First stop band for sound in a laminate of two layers

Longitudinal waves cross an infinite laminate of period 1, obeying −(p u′)′ = λ w u with λ = (2πν)². Its layers have thicknesses d = 0.3 and 0.7, moduli p = 50 and 1, and densities w = 3 and 2. Bound the frequencies ν₁ and ν₂ at the edges of the first gap.

Bounds are rounded outwards (lower ones down, upper ones up). Percentages come from the printed numbers, and those after “at least” are rounded down.

The edges are the two lowest antiperiodic eigenvalues λⱼ = 1/xⱼ, and by Hadamard's theorem the period's transfer matrix has (2 + tr T)/4 = Π(1 − λxⱼ). A layer with r = d/p, m = wd and φ² = λrm multiplies (u, pu′) by [[cos φ, r sin φ/φ], [−λm sin φ/φ, cos φ]]. The running product T is a power series with exact rational coefficients, shown here cut short and rounded:

through layer | r | m | T₁₁ | T₁₂ | T₂₁ | T₂₂
1 | 0.006 | 0.9 | 1 − 0.0027λ + 1.2150×10⁻⁶λ² | 0.006 − 0.0000054λ | −0.9λ + 0.00081λ² | 1 − 0.0027λ + 1.2150×10⁻⁶λ²
2 | 0.7 | 1.4 | 1 − 1.1227λ + 0.14481λ² | 0.706 − 0.11917λ | −2.3λ + 0.67426λ² | 1 − 0.5011λ + 0.042720λ²

The full, unrounded product has
(2 + tr T)/4 ≈ 1 − 0.40595 λ + 0.04688208 λ² − 0.002008758 λ³ + 4.418755×10⁻⁵ λ⁴ − 5.890359×10⁻⁷ λ⁵ + …

The xⱼ are the Green's operator's eigenvalues, all positive, and Newton's identities give its traces sₙ = Σ xⱼⁿ:
s₁ = Σr Σm/4 = 0.706×2.3/4 = 0.40595
s₂ ≈ 0.40595 s₁ − 0.04688208 × 2 ≈ 0.07103124
s₃ ≈ 0.40595 s₂ − 0.04688208 s₁ + 0.002008758 × 3 ≈ 0.01582963
s₄ ≈ 0.40595 s₃ − 0.04688208 s₂ + 0.002008758 s₁ − 4.418755×10⁻⁵ × 4 ≈ 0.003734651
s₅ ≈ 0.40595 s₄ − 0.04688208 s₃ + 0.002008758 s₂ − 4.418755×10⁻⁵ s₁ + 5.890359×10⁻⁷ × 5 ≈ 0.0009016474

Since x₁ ≤ s₁, ν₁ ≥ 0.249 (Lyapunov, Krein). The ratio sₙ/sₙ₋₁ bounds x₁ from below, being a weighted mean of the xⱼ. Likewise the roots of (s₃ − xs₂)(s₅ − xs₄) = (s₄ − xs₃)² are Ritz values, and bound x₁ and x₂ from below. From these s₂ to s₅, x² − 0.335176x + 0.0221179 ≈ 0, so x₁ ≥ 0.24483 and x₂ ≥ 0.0903. Each leaves less of s₅ for the other: x₁⁵ + x₂⁵ ≤ s₅, with x₂ ≤ x₁, gives x₁ ≤ 0.24572 and x₂ ≤ 0.118. The exact traces confirm all four. Without rounding, in terms of ν = 1/(2π√x), and ending at other traces, against a true gap of about 0.17953 (uncertified, from the roots of 2 + tr T):

last trace | ν₁ | ν₂ | share of the gap proved
1 | ≥ 0.249 | ≥ 0.353 | none
2 | [0.308, 0.381] | ≥ 0.366 | none
3 | [0.317, 0.338] | ≥ 0.388 | 27.9%
4 | [0.3201, 0.3255] | [0.415, 0.755] | 49.9%
5 | [0.32107, 0.32165] | [0.465, 0.530] | 79.8%
6 | [0.321224, 0.321268] | [0.492, 0.506] | 95.1%
7 | [0.3212364, 0.3212396] | [0.4991, 0.5016] | 99.1%
8 | [0.3212373, 0.3212376] | [0.50046, 0.50091] | 99.8%
9 | [0.3212374, 0.3212375] | [0.500708, 0.500792] | 99.97%

Nine traces take 15 ms and forbid 0.3212375 < ν < 0.500708, a band 44% as wide as its central frequency. By their upper bounds, the two edges supply at least 60% and 24% of s₁, and 93% and 6.5% of s₃. The travel time is Σ√(rm) ≈ 0.0735 + 0.990, so Bragg's condition gives ν ≈ 0.470, inside the gap.